Raising a lower bound with T1 and T2 operators, a few at a time: 4 electrons in 4 orbitals of triazene with its N1–N2–N3–H6 dihedral at 80°

Triazene (H₃N₃, SMILES NN=N, with its heavy atoms numbered from the left), turned about its N2–N3 bond so that the dihedral N1–N2–N3–H6 is 80° (from 0°). Bond lengths in Å: N1–N2 1.32; N2–N3 1.22. We keep 4 electrons in 4 localized RHF/def2-SVP orbitals, and freeze the other 20. Filled in the mean field: 1 = σ(N2–N3), 2 = p(N2) + sp(N3). Empty: 3 = π*(N1–N2–N3), 4 = σ*(N2–N3).

Let a_p and b_p remove an up and a down electron from orbital p, and E_pq = a_p†a_q + b_p†b_q. Then H = Σ h_pq E_pq + ½ Σ (pq|rs) (E_pq E_rs − δ_qr E_ps) is defined by these rounded integrals, with h_pq = h_qp and (pq|rs) = (qp|rs) = (rs|pq). Any others are set to zero. That can drop small repulsion integrals, apart from their mean field, which we add to h. With that and the rounding, this H is only a model of the active space. Energies are in millihartree.
h11 = −3143, h22 = −2186, h33 = −1724, h44 = −1564, h12 = 41, h13 = −8, h14 = 128, h23 = −88, h24 = 45, h34 = −12
(11|11) = 858, (11|22) = 569, (11|33) = 576, (11|44) = 767, (22|22) = 585, (22|33) = 471, (22|44) = 570, (33|33) = 573, (33|44) = 571, (44|44) = 766
(12|12) = 73, (13|13) = 40, (14|14) = 155, (23|23) = 92, (24|24) = 62, (34|34) = 39
(11|12) = −58, (11|13) = −11, (11|14) = −15, (11|23) = 12, (11|24) = −51, (11|34) = −46, (22|12) = 17, (22|13) = 35, (22|14) = −45, (22|23) = 76, (22|24) = 16, (22|34) = −4, (33|12) = −21, (33|13) = −19, (33|14) = 47, (33|23) = −31, (33|24) = −44, (33|34) = −26, (44|12) = −61, (44|13) = −2, (44|14) = −20, (44|23) = 10, (44|24) = −28, (44|34) = −23
(12|13) = 13, (12|14) = −40, (12|23) = 51, (12|24) = 22, (12|34) = −22, (13|14) = −35, (13|23) = 28, (13|34) = 15, (14|23) = −72, (14|24) = −56, (23|24) = 42, (23|34) = −11, (24|34) = 3

E₀ is the lowest energy of this finite-basis H for 4 electrons with total spin 0. ⟨H⟩ is linear in the moments γ_pq = ⟨E_pq⟩ and Γ(pq|rs) = ⟨E_pq E_rs⟩ − δ_qr γ_ps, the spin-free one- and two-electron reduced density matrices (RDMs). As H is real, we can take the state to be real, with γ_pq = γ_qp and Γ(pq|rs) = Γ(rs|pq) = Γ(qp|sr). Minimizing ⟨H⟩ over all values of the moments that meet a chosen set of necessary conditions is a semidefinite program, and gives a lower bound (the variational 2-RDM method, or bootstrap).

Our operators are the excitations E_pq, the triplet excitations M_pq = √6 b_p†a_q, the singlet pairs S_pq = b_q a_p + b_p a_q, the triplet pairs T_pq = √6 a_q a_p, the hole pairs S† and T†, and c_p = √2 a_p and c†. The square roots only clear fractions. Averaging a state over all directions of its spin leaves γ and Γ unchanged, so we always do so, for trial states too. Then γ and Γ determine the averages of our operators' products, through ⟨a_p†a_q⟩ = γ_pq/2, ⟨a_p†b_r†b_s a_q⟩ = [2Γ(pq|rs) + Γ(ps|rq)]/6 and ⟨a_p†a_r†a_s a_q⟩ = [Γ(pq|rs) − Γ(ps|rq)]/6, and the same with a and b exchanged.

The N-representability conditions that we impose are:
- Sum rules, two for the number of electrons and one for the total spin: Σ γ_pp = 4, Σ_r Γ(pq|rr) = 3γ_pq and Σ_r Γ(pr|rq) = 0.
- The square O†O has ⟨O†O⟩ ≥ 0 for every real combination O of the operators in a chosen basis, so that their moment matrix ⟨A†B⟩ is positive semidefinite. It has a block for each type of operator, and the constant 1 counts as type E. Complete blocks give the P (S, T), Q (S†, T†) and G (E, M) conditions.

For a cubic operator O, the three-body terms cancel in the anticommutator {O†, O} = O†O + OO†, which we take as its square. So ⟨{O†, O}⟩ ≥ 0 is one more condition on the same moments (Erdahl). Cubic operators in the basis get blocks of their own, with entries ⟨{A†, B}⟩. The blocks Ec and Ma hold the products E_pq c_r (spin 1/2) and M_pq a_r (spin 3/2), and if complete they give the T2 condition. Sc and Ta hold S_pq c_r (spin 1/2) and T_pq a_r (spin 3/2), and give T1. Not all are independent, as S_pq c_r + S_qr c_p + S_rp c_q = 0. As in the T2′ condition, block Ec can also take linear operators L′ and L″, through ⟨(O + L′)†(O + L′) + (O + L″)(O + L″)†⟩ ≥ 0.

This H is small enough to diagonalize, so we do that first. To make a trial state, we take the main kets of the exact lowest state, and optimize and round their amplitudes. This trial state, which we don't normalize, gives an upper bound. In its kets, pq creates the singlet pair a_p†b_q† + a_q†b_p†, and pp creates a_p†b_p†.
ψ = 1000|11 22⟩ − 97|11 33⟩ − 46|22 44⟩ − 38|11 34⟩ − 37|11 23⟩ − 32|11 44⟩ + 27|14 23⟩ − 23|12 44⟩ − 15|22 33⟩ + 12|12 33⟩ + 12|22 34⟩ + 8|14 33⟩ + 8|33 44⟩ − 7|13 22⟩ − 7|14 22⟩ − 6|12 34⟩ + 2|23 44⟩ − 2|24 33⟩
Its energy is U ≈ −7119.683, and its correlation energy, counted from its first ket, is 35. The orbitals hold 1.99, 1.97, 0.03 and 0.02 electrons, each rounded separately. By the gap we mean U minus the lower bound, and by a gain or loss a rise or fall of the lower bound. We also use E₀ to judge our progress and decide when to stop.

We start with every linear and quadratic operator in the basis. The bound is then −7120.464.

At each step we look for single operators or small groups that would rule out the current minimizer, and shortlist them, mainly by cheap estimates that use ψ. We try each candidate by solving again, and keep the one that raises the bound most per operator. Those that we show or work through are picked afterwards: the winner, and a sample that favours large gains and violations. Choices are made before rounding, and ties or very near ties are broken arbitrarily. Gains, losses and computed bounds follow from the rounded gaps, so a very small gain or loss shows as zero. Moments, matrix entries, weights and other diagnostics are each rounded from unrounded values, so they can disagree in the last digits, or show as zero when small. Numbers are computed in floating point unless they are called proved. Proved bounds are rounded outwards, and the windows between them come from the printed numbers, as do percentages. By the minimizer we mean the optimal moments, taken near their analytic centre if they aren't unique.

The dual solution is a certificate: it writes ⟨H⟩ as the bound plus nonnegative terms, such as weighted squares. A term's slack is its value in ψ, so the slacks add up to the gap and show where the bound, or ψ, falls short. In a tight certificate, an operator's square can therefore have a large weight only if the operator nearly annihilates ψ. A certificate's split into squares isn't unique, so squares that we quote in different places can come from different splits. If a square averages to −v at the minimizer, forcing it up to zero should raise the bound by about kv²/2, where k is its stiffness. A new operator often gains more than that, since it allows other squares too. One extra solve gives the stiffness of every square: 1/k = gᵀ(∇²Φ)⁻¹g, where g is the gradient of that average with respect to the independent moments, and Φ = −μ Σ log det is the interior-point solver's barrier, summed over the blocks and scalar inequalities, at the central path's point with μ = gap/200.

Step 1. The gap is 0.781. We try 23 candidates, and show 8.
Slack in each block or other part of the certificate, leaving out any that rounds to zero: E 0.55, M 0.04, S 0.05, S† 0.14.
Terms with most slack, taking at most one from each block: the square of E14 − 0.67 E24 − 0.39 E23 − 0.26 E12 + … with weight 342 has 0.23; the square of S23† + S22† + 0.81 S12† − 0.45 S14† + … with weight 20 has 0.11.
add | lowest eigenvector of the enlarged matrix | eigenvalue −v | eigenvector's square in ψ | k | kv²/2 | gain
M12a4, M21a2, M21a4, M42a3, M43a4 | 0.7 M43a4 + 0.5 M42a3 + 0.4 M21a4 − 0.4 M21a2 + … | −0.0053 | 0.00029 | 15000 | 0.21 | 0.218
M21a2, M32a4, M33a4 | 0.7 M33a4 + 0.6 M21a2 + 0.4 M32a4 | −0.0032 | 0.0021 | 7600 | 0.039 | 0.046
M21a3, M22a4, M32a4 | 0.9 M22a4 − 0.3 M21a3 − 0.3 M32a4 | −0.0035 | 0.0026 | 12000 | 0.074 | 0.063
S11c3, S11c4, S23c1, S23c4, S33c1 | 0.6 S23c1 + 0.5 S11c4 − 0.4 S23c4 − 0.4 S33c1 + … | −0.0073 | 0.0013 | 9800 | 0.26 | 0.167
S12c3, S22c4, S23c1, S23c4, S24c3 | 0.5 S23c4 + 0.5 S22c4 − 0.4 S12c3 − 0.4 S24c3 + … | −0.0079 | 0.0020 | 3300 | 0.10 | 0.104
S22c3, S24c1 | 0.9 S24c1 − 0.4 S22c3 | −0.0013 | 0.0014 | 23000 | 0.019 | 0.031
S22c3, S24c1, S24c3, S44c1 | 0.7 S24c1 − 0.4 S24c3 + 0.4 S44c1 − 0.4 S22c3 | −0.0034 | 0.0014 | 16000 | 0.092 | 0.105
S23c1, S23c4, S33c1 | 0.6 S23c1 − 0.6 S23c4 − 0.5 S33c1 | −0.0044 | 0.0027 | 6500 | 0.063 | 0.063
We keep M12a4, M21a2, M21a4, M42a3 and M43a4. Since M12a4 puts an electron into the nearly full σ(N2–N3), and its adjoint puts an electron into the nearly full p(N2) + sp(N3), both nearly annihilate ψ, and its square averages to only 0.085 there. The new certificate has M12a4 in the square of M43a4 + 0.55 M42a3 + 0.5 M21a4 − 0.2 M12a4 + …, with weight 61, and its cross terms with M12a4 supply 36 of the coefficient 73 of Γ(12|12) in ⟨H⟩.

Step 2. The gap is 0.563. We try 25 candidates, and show 9.
(a) For A = M21a2, B = M32a4 and C = M31a2,
⟨{A†, A}⟩ = 3γ22 − Γ(11|22) − 2Γ(12|21) − 3Γ(22|22) = 0.0156
⟨{A†, B}⟩ = Γ(12|34) + 2Γ(14|32) = −0.0231, ⟨{B†, B}⟩ = 3γ33 − 2Γ(22|33) + Γ(22|44) − Γ(23|32) − Γ(24|42) − 2Γ(33|44) − Γ(34|43) = 0.076
⟨{A†, C}⟩ = 3γ23 − 2Γ(11|23) − Γ(12|31) − 3Γ(22|23) = 0.224, ⟨{B†, C}⟩ = Γ(12|24) + Γ(13|34) − Γ(14|22) + 2Γ(14|33) = 0.036, ⟨{C†, C}⟩ = 3γ33 + Γ(11|22) − 2Γ(11|33) − Γ(12|21) − Γ(13|31) − 2Γ(22|33) − Γ(23|32) = 5.86
So O = A + 0.3B − 0.04C has ⟨{O†, O}⟩ = −0.00083, against 0.0015 in ψ.
Adding M31a2 and M32a4 would give the enlarged matrix the lowest eigenvalue −0.0019, whose eigenvector's square has stiffness 31000, which suggests a gain of 0.056. They gain 0.090, and separately they gain 0.008 and 0.005.
(b) The minimizer has Γ(12|23) = 0.0105 (0.0116 in ψ; coefficient 102 in ⟨H⟩, counting every term with this moment). For A = M21a2, B = M22a3, C = M32a4 and D = M31a2,
⟨{A†, A}⟩ = 3γ22 − Γ(11|22) − 2Γ(12|21) − 3Γ(22|22) = 0.0156
⟨{A†, B}⟩ = 2Γ(12|23) + Γ(13|22) = −0.0050, ⟨{B†, B}⟩ = 3γ22 − 3Γ(22|22) − Γ(22|33) − 2Γ(23|32) = 0.0035
⟨{A†, C}⟩ = Γ(12|34) + 2Γ(14|32) = −0.0231, ⟨{B†, C}⟩ = −3Γ(23|43) = −0.0029, ⟨{C†, C}⟩ = 3γ33 − 2Γ(22|33) + Γ(22|44) − Γ(23|32) − Γ(24|42) − 2Γ(33|44) − Γ(34|43) = 0.076
⟨{A†, D}⟩ = 3γ23 − 2Γ(11|23) − Γ(12|31) − 3Γ(22|23) = 0.224, ⟨{B†, D}⟩ = 3Γ(13|23) = −0.060, ⟨{C†, D}⟩ = Γ(12|24) + Γ(13|34) − Γ(14|22) + 2Γ(14|33) = 0.04, ⟨{D†, D}⟩ = 3γ33 + Γ(11|22) − 2Γ(11|33) − Γ(12|21) − Γ(13|31) − 2Γ(22|33) − Γ(23|32) = 5.86
So O = A + 0.6B + 0.3C − 0.03D has ⟨{O†, O}⟩ = −0.0039, against 0.0019 in ψ.
Adding M22a3, M31a2 and M32a4 would give eigenvalue −0.0034 and stiffness 17000, so we expect 0.10. They gain 0.122, and separately they gain 0.006, 0.008 and 0.005.
Gains from other candidates: M11a4 → 0.002; M21a3 → 0.007; M22a3 → 0.006; M31a2 → 0.008; M32a3 → 0.008; M41a3 → 0.027; M42a4 → 0.031.
We keep M31a2 and M32a4. To see why M21a2 and M31a2 go together, note that M21a2|11 23⟩ = −M31a2|11 22⟩. These kets have amplitudes −37 and 1000 in ψ, so they cancel in M21a2 − 0.037 M31a2. Its square averages to 0.0084 in ψ, against 0.017 for M21a2 alone. The new certificate has M31a2 in the square of M21a2 + 0.65 M43a4 + 0.37 M32a4 − 0.05 M31a2 + …, with weight 60, and its cross terms with M31a2 supply 12 of the coefficient 24 of Γ(11|23) in ⟨H⟩.

Step 3. The gap is 0.473. We try 22 candidates, and show 7.
Terms with most slack: the square of E14 − 0.31 E23 − 0.29 E24 − 0.26 E13 + … with weight 503 has 0.14; the square of M21a2 + 0.32 M32a4 + 0.16 M43a4 − 0.08 M12a4 + … with weight 77 has 0.08; the square of M24 − 0.91 M22 + 0.9 M14 − 0.55 M33 + … with weight 13 has 0.038.
The minimizer has Γ(14|32) = −0.0187 (−0.0177 in ψ; coefficient −144 in ⟨H⟩). For A = M21a2, B = M32a4, C = M31a2 and D = M23a4,
⟨{A†, A}⟩ = 3γ22 − Γ(11|22) − 2Γ(12|21) − 3Γ(22|22) = 0.016866
⟨{A†, B}⟩ = Γ(12|34) + 2Γ(14|32) = −0.023090, ⟨{B†, B}⟩ = 3γ33 − 2Γ(22|33) + Γ(22|44) − Γ(23|32) − Γ(24|42) − 2Γ(33|44) − Γ(34|43) = 0.07577
⟨{A†, C}⟩ = 3γ23 − 2Γ(11|23) − Γ(12|31) − 3Γ(22|23) = 0.2238, ⟨{B†, C}⟩ = Γ(12|24) + Γ(13|34) − Γ(14|22) + 2Γ(14|33) = 0.0359, ⟨{C†, C}⟩ = 3γ33 + Γ(11|22) − 2Γ(11|33) − Γ(12|21) − Γ(13|31) − 2Γ(22|33) − Γ(23|32) = 5.856
⟨{A†, D}⟩ = Γ(13|24) − Γ(14|23) = −0.1659, ⟨{B†, D}⟩ = −3Γ(23|23) = 0.5899, ⟨{C†, D}⟩ = 0, ⟨{D†, D}⟩ = 3γ22 − 2Γ(22|33) − 2Γ(22|44) − Γ(23|32) − Γ(24|42) + Γ(33|44) − Γ(34|43) = 5.86
So O = A + 0.48B − 0.04C − 0.02D has ⟨{O†, O}⟩ = −0.00010, against 0.0012 in ψ.
Adding M23a4 would give eigenvalue −0.00071 and stiffness 440000, so we expect 0.11. It gains 0.064.
Other candidates:
add | eigenvector | −v | in ψ | k | kv²/2 | gain
M11a2 | 0.5 M11a2 − 0.5 M21a4 − 0.4 M43a4 + 0.4 M42a3 + … | −0.0013 | 0.00014 | 62000 | 0.052 | 0.055
M11a3 | 0.7 M21a2 − 0.5 M11a3 − 0.4 M42a3 + 0.2 M43a4 + … | −0.0013 | 0.00070 | 44000 | 0.037 | 0.032
M22a3 | 0.7 M21a2 + 0.6 M22a3 − 0.3 M42a3 + 0.2 M21a4 + … | −0.0015 | 0.00087 | 30000 | 0.034 | 0.032
M33a4 | 0.8 M21a2 + 0.4 M33a4 + 0.3 M32a4 + 0.3 M21a4 + … | −0.00043 | 0.00046 | 87000 | 0.008 | 0.014
M41a3 | 0.7 M43a4 + 0.5 M21a4 − 0.4 M21a2 − 0.2 M41a3 + … | −0.00055 | 0.00072 | 130000 | 0.020 | 0.035
M42a4 | 0.6 M43a4 + 0.6 M21a4 − 0.4 M42a4 − 0.4 M42a3 + … | −0.0010 | 0.00025 | 68000 | 0.034 | 0.043
We keep M23a4, which takes two electrons from π*(N1–N2–N3) and σ*(N2–N3) and puts one into p(N2) + sp(N3). Note that (M32a4)†|11 33⟩ = −(M23a4)†|11 22⟩. These kets have amplitudes −97 and 1000 in ψ, so they cancel in the adjoint of M32a4 − 0.097 M23a4. Its square averages to 0.016 in ψ, against 0.072 for M32a4 alone. The new certificate has M23a4 in the square of M21a2 + 0.47 M32a4 + 0.21 M43a4 − 0.03 M23a4 + …, with weight 82.

Step 4. The gap is 0.409. We try 22 candidates, and show 6.
Slack by part: E 0.262, M 0.031, S 0.014, S† 0.056, T 0.003, T† 0.003, Ma 0.040.
The minimizer has Γ(13|22) = −0.0280 (−0.0264 in ψ; coefficient 70 in ⟨H⟩). For A = M21a2, B = M22a3, C = M32a4 and D = M31a2,
⟨{A†, A}⟩ = 3γ22 − Γ(11|22) − 2Γ(12|21) − 3Γ(22|22) = 0.01726
⟨{A†, B}⟩ = 2Γ(12|23) + Γ(13|22) = −0.00431, ⟨{B†, B}⟩ = 3γ22 − 3Γ(22|22) − Γ(22|33) − 2Γ(23|32) = 0.00347
⟨{A†, C}⟩ = Γ(12|34) + 2Γ(14|32) = −0.02261, ⟨{B†, C}⟩ = −3Γ(23|43) = −0.00078, ⟨{C†, C}⟩ = 3γ33 − 2Γ(22|33) + Γ(22|44) − Γ(23|32) − Γ(24|42) − 2Γ(33|44) − Γ(34|43) = 0.0750
⟨{A†, D}⟩ = 3γ23 − 2Γ(11|23) − Γ(12|31) − 3Γ(22|23) = 0.2227, ⟨{B†, D}⟩ = 3Γ(13|23) = −0.0580, ⟨{C†, D}⟩ = Γ(12|24) + Γ(13|34) − Γ(14|22) + 2Γ(14|33) = 0.036, ⟨{D†, D}⟩ = 3γ33 + Γ(11|22) − 2Γ(11|33) − Γ(12|21) − Γ(13|31) − 2Γ(22|33) − Γ(23|32) = 5.86
So O = A + 0.7B + 0.3C − 0.03D has ⟨{O†, O}⟩ = −0.00052, against 0.0021 in ψ.
Adding M22a3 would give eigenvalue −0.0014 and stiffness 37000, so we expect 0.036. It gains 0.038.
Other candidates:
add | eigenvector | −v | in ψ | k | kv²/2 | gain
M11a2 | 0.6 M11a2 − 0.4 M21a4 + 0.4 M42a3 + 0.3 M21a2 + … | −0.0012 | 0.00008 | 65000 | 0.047 | 0.038
M11a3, M22a3, M22a4 | 0.6 M21a2 + 0.5 M22a3 − 0.4 M42a3 + 0.3 M22a4 + … | −0.0021 | 0.00027 | 24000 | 0.053 | 0.057
M13a4 | 0.6 M21a2 + 0.5 M43a4 − 0.4 M42a3 + 0.016 M13a4 + … | −0.00046 | 0.00017 | 210000 | 0.022 | 0.035
M22a4 | 0.7 M21a2 − 0.5 M21a4 + 0.3 M22a4 + 0.3 M32a4 + … | −0.00026 | 0.00057 | 77000 | 0.003 | 0.006
M42a4 | 0.5 M21a4 + 0.5 M43a4 − 0.4 M42a4 − 0.4 M21a2 + … | −0.00092 | 0.000088 | 98000 | 0.041 | 0.050
We keep M42a4, which takes two electrons from p(N2) + sp(N3) and σ*(N2–N3) and puts one into σ*(N2–N3). The new certificate has M42a4 in the square of M21a2 − 0.65 M21a4 − 0.58 M43a4 + 0.51 M42a4 + 0.07 M12a4 + …, with weight 45, and its cross terms with M42a4 supply −10 of the coefficient −40 of Γ(14|44) in ⟨H⟩.

Step 5. The gap is 0.359. We try 22 candidates, and show 7.
The minimizer has Γ(22|24) = −0.0017 (0.0000 in ψ; coefficient 32 in ⟨H⟩) and Γ(14|22) = −0.0320 (−0.0306 in ψ; coefficient −90 in ⟨H⟩). For A = M11a4, B = M21a4, C = M21a2 and D = M32a4,
⟨{A†, A}⟩ = 3γ11 − 3Γ(11|11) − Γ(11|44) − 2Γ(14|41) = 0.00361
⟨{A†, B}⟩ = 3γ12 − 3Γ(11|12) − 2Γ(12|44) − Γ(14|42) = −0.00639, ⟨{B†, B}⟩ = 3γ22 − 2Γ(11|22) + Γ(11|44) − Γ(12|21) − Γ(14|41) − 2Γ(22|44) − Γ(24|42) = 0.01714
⟨{A†, C}⟩ = −2Γ(12|24) − Γ(14|22) = −0.00094, ⟨{B†, C}⟩ = Γ(11|24) − Γ(12|41) − 3Γ(22|24) = 0.00800, ⟨{C†, C}⟩ = 3γ22 − Γ(11|22) − 2Γ(12|21) − 3Γ(22|22) = 0.0174
⟨{A†, D}⟩ = −Γ(11|23) − 2Γ(12|31) = 0.00016, ⟨{B†, D}⟩ = −3Γ(12|32) = 0.0060, ⟨{C†, D}⟩ = Γ(12|34) + 2Γ(14|32) = −0.0224, ⟨{D†, D}⟩ = 3γ33 − 2Γ(22|33) + Γ(22|44) − Γ(23|32) − Γ(24|42) − 2Γ(33|44) − Γ(34|43) = 0.0750
So O = A + 0.7B − 0.5C − 0.2D has ⟨{O†, O}⟩ = −0.00047, against 0.00037 in ψ.
Adding M11a4 would give eigenvalue −0.00037 and stiffness 220000, so we expect 0.015. It gains 0.026.
Other candidates:
add | eigenvector | −v | in ψ | k | kv²/2 | gain
M11a2 | 0.8 M11a2 − 0.4 M42a4 + 0.3 M42a3 − 0.2 M21a4 + … | −0.00037 | 0.000058 | 240000 | 0.016 | 0.037
M11a3 | 0.6 M21a2 − 0.6 M42a3 − 0.5 M11a3 + 0.3 M43a4 + … | −0.00073 | 0.00023 | 74000 | 0.020 | 0.034
M11a3, M22a3, M41a2 | 0.6 M21a4 + 0.5 M22a3 + 0.4 M21a2 − 0.4 M11a3 + … | −0.0016 | 0.00017 | 30000 | 0.038 | 0.088
M12a3 | 0.7 M42a3 − 0.5 M12a3 − 0.4 M21a4 − 0.3 M12a4 + … | −0.00062 | 0.00015 | 61000 | 0.012 | 0.020
M22a3 | 0.6 M21a2 + 0.6 M22a3 − 0.5 M42a3 + 0.3 M21a4 + … | −0.00088 | 0.00036 | 53000 | 0.021 | 0.034
M32a3 | M32a3 − 0.2 M21a2 + 0.2 M42a4 + 0.08 M32a4 + … | −0.00050 | 0.000059 | 170000 | 0.021 | 0.037
We keep M11a2, which takes two electrons from σ(N2–N3) and p(N2) + sp(N3) and puts one into σ(N2–N3).

Step 6. The gap is 0.322. We try 22 candidates, and show 10.
Terms with most slack: the square of E14 − 0.34 E23 − 0.3 E13 − 0.26 E24 + … with weight 506 has 0.13; the square of S12† + 0.1 S23† − 0.06 S14† − 0.04 S34† + … with weight 232 has 0.027.
The minimizer has Γ(11|33) = 0.0541 (0.0523 in ψ) and Γ(33|44) = 0.0080 (0.0073 in ψ). For A = M31a4, B = M21a2, C = M41a3 and D = M31a2,
⟨{A†, A}⟩ = 3γ33 − 2Γ(11|33) + Γ(11|44) − Γ(13|31) − Γ(14|41) − 2Γ(33|44) − Γ(34|43) = 0.01018
⟨{A†, B}⟩ = −Γ(22|34) − 2Γ(23|42) = −0.00581, ⟨{B†, B}⟩ = 3γ22 − Γ(11|22) − 2Γ(12|21) − 3Γ(22|22) = 0.01732
⟨{A†, C}⟩ = −3Γ(34|34) = −0.01974, ⟨{B†, C}⟩ = −Γ(22|34) − 2Γ(23|42) = −0.00581, ⟨{C†, C}⟩ = 3γ44 + Γ(11|33) − 2Γ(11|44) − Γ(13|31) − Γ(14|41) − 2Γ(33|44) − Γ(34|43) = 0.0820
⟨{A†, D}⟩ = Γ(11|24) − Γ(12|41) − Γ(23|34) − 2Γ(24|33) = −0.0056, ⟨{B†, D}⟩ = 3γ23 − 2Γ(11|23) − Γ(12|31) − 3Γ(22|23) = 0.2250, ⟨{C†, D}⟩ = −3Γ(23|43) = −0.001, ⟨{D†, D}⟩ = 3γ33 + Γ(11|22) − 2Γ(11|33) − Γ(12|21) − Γ(13|31) − 2Γ(22|33) − Γ(23|32) = 5.86
So O = A + 0.8B + 0.3C − 0.03D has ⟨{O†, O}⟩ = −0.00046, against 0.0011 in ψ.
Adding M31a4 and M41a3 would give eigenvalue −0.0013 and stiffness 39000, so we expect 0.033. They gain 0.083, and separately they gain 0.032 and 0.020.
Gains from other candidates: M12a3 → 0.023; M13a4 → 0.032; M21a3 → 0.005; M22a3 → 0.019; M22a3 and M22a4 → 0.046; M22a4 → 0.008; M31a3 → 0.017; M31a4 → 0.032; M33a4 → 0.007.
We keep M31a4 and M41a3. Since M41a3 takes an electron from the nearly empty π*(N1–N2–N3), and its adjoint puts an electron into the nearly full σ(N2–N3), both nearly annihilate ψ, and its square averages to only 0.080 there. The new certificate has M41a3 in the square of M11a2 + 0.81 M31a4 − 0.5 M42a4 + 0.18 M41a3 + …, with weight 123, and its cross terms with M41a3 supply −66 of the coefficient −144 of Γ(14|32) in ⟨H⟩.

Step 7. The gap is 0.239. We try 20 candidates, and show 6.
Slack by part: E 0.157, M 0.015, S 0.024, S† 0.019, Ma 0.024.
add | eigenvector | −v | in ψ | k | kv²/2 | gain
M11a3 | 0.6 M21a2 − 0.5 M42a3 − 0.3 M11a3 − 0.3 M11a2 + … | −0.00017 | 0.000014 | 130000 | 0.002 | 0.004
M11a4 | 0.6 M11a4 − 0.4 M21a2 − 0.4 M32a4 + 0.3 M31a4 + … | −0.00046 | 0.000058 | 51000 | 0.005 | 0.010
M13a4 | 0.7 M43a4 − 0.4 M42a3 + 0.3 M21a2 + 0.02 M13a4 + … | −0.00028 | 0.000037 | 220000 | 0.009 | 0.018
M13a4, M21a3, M22a4 | 0.6 M22a4 + 0.5 M21a2 − 0.4 M42a3 − 0.4 M21a3 + … | −0.0012 | 0.00005 | 34000 | 0.024 | 0.066
M21a3 | 0.7 M21a2 + 0.4 M21a4 − 0.3 M21a3 + 0.2 M31a4 + … | −0.00038 | 0.000012 | 60000 | 0.004 | 0.009
M21a3, M22a4 | 0.6 M22a4 + 0.5 M21a2 − 0.5 M21a3 − 0.3 M42a3 + … | −0.0010 | 0.00009 | 36000 | 0.018 | 0.032
We keep M13a4, M21a3 and M22a4.

Step 8. The gap is 0.173. We try 9 candidates, and show 6.
Terms with most slack: the square of E14 − 0.39 E13 − 0.36 E23 − 0.26 E24 + … with weight 475 has 0.123.
add | eigenvector | −v | in ψ | k | kv²/2 | gain
M11a3 | 0.5 M43a4 − 0.5 M11a3 + 0.4 M31a4 − 0.4 M42a4 + … | −0.00012 | 0.000004 | 1200000 | 0.009 | 0.016
M12a3 | 0.7 M12a3 − 0.4 M11a2 + 0.4 M12a4 − 0.3 M43a4 + … | −0.00028 | 0.000004 | 130000 | 0.005 | 0.011
M22a3 | 0.6 M22a3 + 0.4 M22a4 + 0.4 M43a4 − 0.3 M42a4 + … | −0.00019 | 0.000006 | 450000 | 0.008 | 0.016
M31a3 | 0.6 M31a3 − 0.5 M31a4 + 0.4 M21a2 − 0.2 M42a3 + … | −0.00013 | 0.000002 | 730000 | 0.006 | 0.012
M33a4 | 0.5 M31a4 − 0.5 M33a4 − 0.4 M22a4 − 0.4 M32a4 + … | −0.00011 | 0.000005 | 150000 | 0.001 | 0.005
M41a2 | 0.5 M31a4 + 0.5 M21a2 − 0.4 M21a4 + 0.019 M41a2 + … | −0.00022 | 0.000005 | 240000 | 0.006 | 0.013
We keep M11a3, which takes two electrons from σ(N2–N3) and π*(N1–N2–N3) and puts one into σ(N2–N3). The new certificate has M11a3 in the square of M43a4 − 0.96 M11a3 + 0.58 M31a4 + 0.32 M21a2 + …, with weight 106, and its cross terms with M11a3 supply 65 of the coefficient 70 of Γ(13|22) in ⟨H⟩.

Step 9. The gap is 0.157. We try 6 candidates, and show 4.
add | eigenvector | −v | in ψ | k | kv²/2 | gain
M12a3 | 0.6 M12a3 − 0.4 M11a2 + 0.4 M12a4 − 0.4 M43a4 + … | −0.00010 | 0.000006 | 120000 | 0.001 | 0.005
M31a3 | 0.6 M21a2 + 0.5 M31a3 − 0.4 M31a4 − 0.4 M42a3 + … | −0.000017 | 0.0000022 | 4600000 | 0.001 | 0.002
M41a2 | 0.6 M21a2 + 0.5 M11a3 − 0.3 M12a4 + 0.024 M41a2 + … | −0.000057 | 0.0000083 | 480000 | 0.001 | 0.002
M41a4 | 0.7 M41a4 + 0.4 M31a4 + 0.3 M42a3 − 0.3 M21a2 + … | −0.000029 | 0.0000064 | 1600000 | 0.001 | 0.002
We keep M12a3, which takes two electrons from p(N2) + sp(N3) and π*(N1–N2–N3) and puts one into σ(N2–N3). The new certificate has M12a3 in the square of M43a4 − 0.53 M11a3 − 0.53 M12a3 − 0.33 M12a4 + …, with weight 155, and its cross terms with M12a3 supply −54 of the coefficient −70 of Γ(13|41) in ⟨H⟩.

Step 10. The gap is 0.152. We try 5 candidates.
Slack by part: E 0.111, M 0.019, S 0.013, S† 0.006, Ma 0.003.
add | eigenvector | −v | in ψ | k | kv²/2 | gain
M11a4 | 0.7 M11a4 − 0.4 M43a4 − 0.4 M11a3 + 0.3 M22a4 + … | −0.000054 | 0.0000058 | 1300000 | 0.002 | 0.004
M31a3 | 0.6 M31a3 + 0.4 M21a2 + 0.4 M42a4 − 0.4 M31a4 + … | −0.000023 | 0.0000027 | 1900000 | 0.001 | 0.002
M33a4 | 0.6 M33a4 + 0.5 M11a3 + 0.4 M43a4 − 0.2 M12a4 + … | −0.000060 | 0.0000073 | 1200000 | 0.002 | 0.004
M41a2 | 0.5 M11a3 − 0.5 M21a4 − 0.3 M42a4 + 0.025 M41a2 + … | −0.000066 | 0.0000065 | 840000 | 0.002 | 0.004
M41a4 | 0.7 M41a4 − 0.4 M42a4 + 0.3 M31a4 + 0.2 M42a3 + … | −0.000035 | 0.0000048 | 920000 | 0.001 | 0.002
We keep M11a4, which takes two electrons from σ(N2–N3) and σ*(N2–N3) and puts one into σ(N2–N3).

Step 11. The gap is 0.148. We try 3 candidates.
add | eigenvector | −v | in ψ | k | kv²/2 | gain
M31a3 | 0.6 M31a3 − 0.5 M31a4 + 0.5 M21a2 + 0.3 M42a4 + … | −0.000022 | 0.0000029 | 3500000 | 0.001 | 0.003
M41a2 | 0.6 M11a3 + 0.5 M12a3 − 0.4 M21a4 + 0.024 M41a2 + … | −0.000024 | 0.0000041 | 1800000 | 0.001 | 0.002
M41a4 | 0.7 M41a4 − 0.4 M42a4 + 0.3 M31a4 + 0.3 M42a3 + … | −0.000034 | 0.0000044 | 1600000 | 0.001 | 0.003
We keep M31a3, which takes two electrons from σ(N2–N3) and π*(N1–N2–N3) and puts one into π*(N1–N2–N3). The new certificate has M31a3 in the square of M42a4 + 0.83 M21a2 + 0.63 M31a3 − 0.42 M11a2 + …, with weight 152.

At step 9 we also tried adding many operators at once and pruning them, but got no better small group. With 19 operators added, the bound is −7119.828 and the gap is 0.145. We stop here, after trying one more step and undoing it, because its best candidate, M41a2, would gain only 0.000. Adding many operators at once and pruning them gives no better small group.

To judge what completing one block would gain, we can add up kv²/2 over the negative eigenvectors that it would have at the last minimizer:
block | lowest eigenvalue | Σ kv²/2 | gain
Ec | −0.00082 | 0.029 | 0.138
Ma | −0.000011 | <0.001 | 0.000
Sc | −0.000012 | <0.001 | 0.000
Ta | 0 | 0 | 0.000
Completing every cubic block would leave a gap of 0.007.

To see which of the first 10 choices still matter, we take each out of the final basis in turn:
operators | gain when added | loss if removed now
M12a4, M21a2, M21a4, M42a3, M43a4 | 0.218 | 0.081
M31a2, M32a4 | 0.090 | 0.002
M23a4 | 0.064 | 0.010
M42a4 | 0.050 | 0.003
M11a2 | 0.037 | 0.002
M31a4, M41a3 | 0.083 | 0.004
M13a4, M21a3, M22a4 | 0.066 | 0.058
M11a3 | 0.016 | 0.001
M12a3 | 0.005 | 0.005
M11a4 | 0.004 | 0.005

Call an orbital full if it holds over 1.5 electrons in ψ, empty if under 0.5, and otherwise half-full. This is what the bound loses when a whole class of operators is taken out of the basis, leaving aside the constant and any linear operators:
block | takes electrons from | puts them into | operators | loss
Ma | full, full | full | 2 | 0.010
Ma | empty, full | full | 7 | 0.086
Ma | empty, empty | full | 2 | 0.054
Ma | full, full | empty | 1 | 0.001
Ma | empty, full | empty | 6 | 0.056
Ma | empty, empty | empty | 1 | 0.003

The sum-of-squares certificate for the conditions that we chose, rounded to rational numbers and verified in exact arithmetic, proves E₀ ≥ −7119.829. These are some of its main squares:
weight | operator | slack
533 | E14 − 0.46 E13 − 0.3 E23 − 0.12 E24 + … | 0.108
183 | M42a4 + 0.81 M21a2 − 0.54 M11a2 + 0.52 M31a3 + … | 0.0005
106 | M12a3 − 0.64 M43a4 + 0.56 M12a4 + 0.51 M22a4 + … | 0.001
97 | M11a4 − 0.73 M11a3 + 0.5 M22a4 − 0.39 M42a3 + … | 0.001
40 | M42a3 − 0.53 M11a3 + 0.51 M31a4 + 0.41 M43a4 + … | 0.0003
15 | M31a4 − 0.73 M11a3 − 0.66 M11a2 − 0.39 M31a3 + … | 0.0001

With the trial state, we have proved −7119.829 ≤ E₀ ≤ −7119.683, a window of 0.146, or 0.42% of ψ's correlation energy. Our earlier diagonalization gave E₀ ≈ −7119.690, so the lower bound is off by 0.139 and the upper by 0.007.